Weighted Anderson clusters for the spin-(½, 1, ½) Heisenberg period-three chain

Each cell n ∈ ℤ has spins aₙ, bₙ and cₙ of lengths ½, 1 and ½ (ħ = 1), and

H = Σₙ [aₙ·bₙ + 0.5 bₙ·cₙ − cₙ·aₙ₊₁].

Bound the ground-state energy per cell, e, by sharing each coupling among its copies in a finite cluster, equally and then optimally.

Gaps and percentage ranges come from the printed, rounded bounds, and the ranges are rounded outwards (lower ends down, upper ends up).

If the translates of K add up to H, then e is at least K's lowest level. All bounds are verified and rounded outwards. On the consecutive sites b₁, c₁, a₂, b₂ (written b₁…b₂), equal shares give

K = a₂·b₂ + (1/2) b₁·c₁ − c₁·a₂.

For total spin 1, with b₁ + c₁ and b₁ + c₁ + a₂ of lengths (½, 0), (½, 1), (3/2, 1) or (3/2, 2), the matrix is [[−3/4, √2/2, 0, 0], [√2/2, −11/12, −√2/3, 0], [0, −√2/3, 11/12, √5/4], [0, 0, √5/4, −3/4]]. The sectors of K begin at −1.5 for total spin 0 (2 multiplets), −1.605 for 1 (4), −0.819 for 2 (3) and 0.5 for 3 (1). The lowest is a root of 32λ⁴ + 48λ³ − 42λ² − 65λ − 10. So e ≥ −1.605.

On c₁…a₃, equal shares give

K = a₂·b₂ + (1/2) b₂·c₂ − (1/2) (c₁·a₂ + c₂·a₃).

The sectors of K begin at −1.544 for total spin 0 (3 multiplets), −1.5974 for 1 (6), −1.026 for 2 (4) and 0.5 for 3 (1). So e ≥ −1.598.

The lowest multiplet has ⟨c₁·a₂⟩ = 0.143 and ⟨c₂·a₃⟩ = 0.179. To first order, moving part of a negative coupling to a copy with a lower mean raises the level. Optimizing and rounding gives

K = a₂·b₂ + 0.5 b₂·c₂ − 0.65 c₁·a₂ − 0.35 c₂·a₃.

The sectors of K begin at −1.542 for total spin 0, −1.595 for 1, −1.005 for 2 and 0.5 for 3. So e ≥ −1.595.

Matrix-product states of bond dimension χ give e ≤ −1.530 (χ = 2), −1.5753 (χ = 4) and −1.57857 (χ = 8 to 48). For 11 of the 23 clusters tried, picked by their results, the table has the lower bound with equal shares, that level's total spin, and the bound with optimized shares. A gap is the distance to −1.57857 as a fraction of |e| ≈ 1.57857.

cluster | spins | states | equal shares | total spin | gap | optimized | gap | time
b₁…b₂ | 4 | 36 | −1.605 | 1 | 1.7% | −1.605 | 1.7% | 0.01 s
c₁…a₃ | 5 | 48 | −1.598 | 1 | 1.2% | −1.595 | 1.0% | 0.01 s
c₁…b₃ | 6 | 144 | −1.601 | 0 | 1.4% | −1.595 | 1.0% | 0.02 s
b₁…b₃ | 7 | 432 | −1.5861 | 1 | 0.48% | −1.5824 | 0.24% | 0.05 s
b₁…c₃ | 8 | 864 | −1.590 | ½ | 0.72% | −1.5814 | 0.18% | 0.08 s
c₁…b₄ | 9 | 1728 | −1.5863 | 0 | 0.49% | −1.5813 | 0.17% | 0.2 s
a₁…a₄ | 10 | 3456 | −1.602 | ½ | 1.5% | −1.5803 | 0.11% | 0.2 s
c₁…c₄ | 10 | 3456 | −1.591 | ½ | 0.79% | −1.57955 | 0.062% | 0.2 s
b₁…b₄ | 10 | 5184 | −1.5822 | 1 | 0.23% | −1.57941 | 0.053% | 0.3 s
a₁…b₄ | 11 | 10368 | −1.591 | ½ | 0.79% | −1.57926 | 0.044% | 0.7 s
b₁…c₄ | 11 | 10368 | −1.5864 | ½ | 0.50% | −1.57926 | 0.044% | 0.7 s

So −1.57926 ≤ e ≤ −1.57857. The lower bound comes from the row a₁…b₄, by a separate certificate that is not printed. Optimized, b₁…c₃ already beats the −1.5822 of ten spins with equal shares. On c₁…b₄ optimizing gains 0.0050. With the rest kept equal, reweighting aₙ·bₙ alone recovers 43% of the unrounded gain; bₙ·cₙ alone, 0.3%; cₙ·aₙ₊₁ alone, 68% (separate gains need not add up).

On a₁…b₄, the rounded shares below, listed from left to right, prove e ≥ −1.57941. This cluster's −1.57926 in the table above uses the shares before rounding. At the optimum, some state of the lowest level gives all copies of a term one mean. The means are uncertified.

term | copies' means at equal shares | new shares | common mean at the optimum | trial state
aₙ·bₙ | −1.00, −0.96, −0.95, −0.96 | 0, 0.31, 0.5, 0.19 | −0.966 | −0.967
bₙ·cₙ | −0.95, −0.94, −0.92 | 0.02, 0.25, 0.23 | −0.948 | −0.950
cₙ·aₙ₊₁ | 0.15, 0.15, 0.16 | −0.21, −0.5, −0.29 | 0.139 | 0.137

The classical energy is −1, so fluctuations deepen it by 57.8 to 58.0%. Linear spin-wave theory gives −1.4412, above [−1.57926, −1.57857].

With coupling J on cₙ·aₙ₊₁, the cluster c₁…a₃ has these rounded best shares. The upper bounds use χ ≤ 16.

J | equal-share bound | shares of cₙ·aₙ₊₁ | e ≥ | e ≤
−0.25 | −1.5081 | −1/6, −1/12 | −1.5076 | −1.5059
−0.5 | −1.5292 | −0.35, −0.15 | −1.5280 | −1.5223
−1.5 | −1.687 | −1, −0.5 | −1.684 | −1.656
−2 | −1.787 | −1.25, −0.75 | −1.784 | −1.747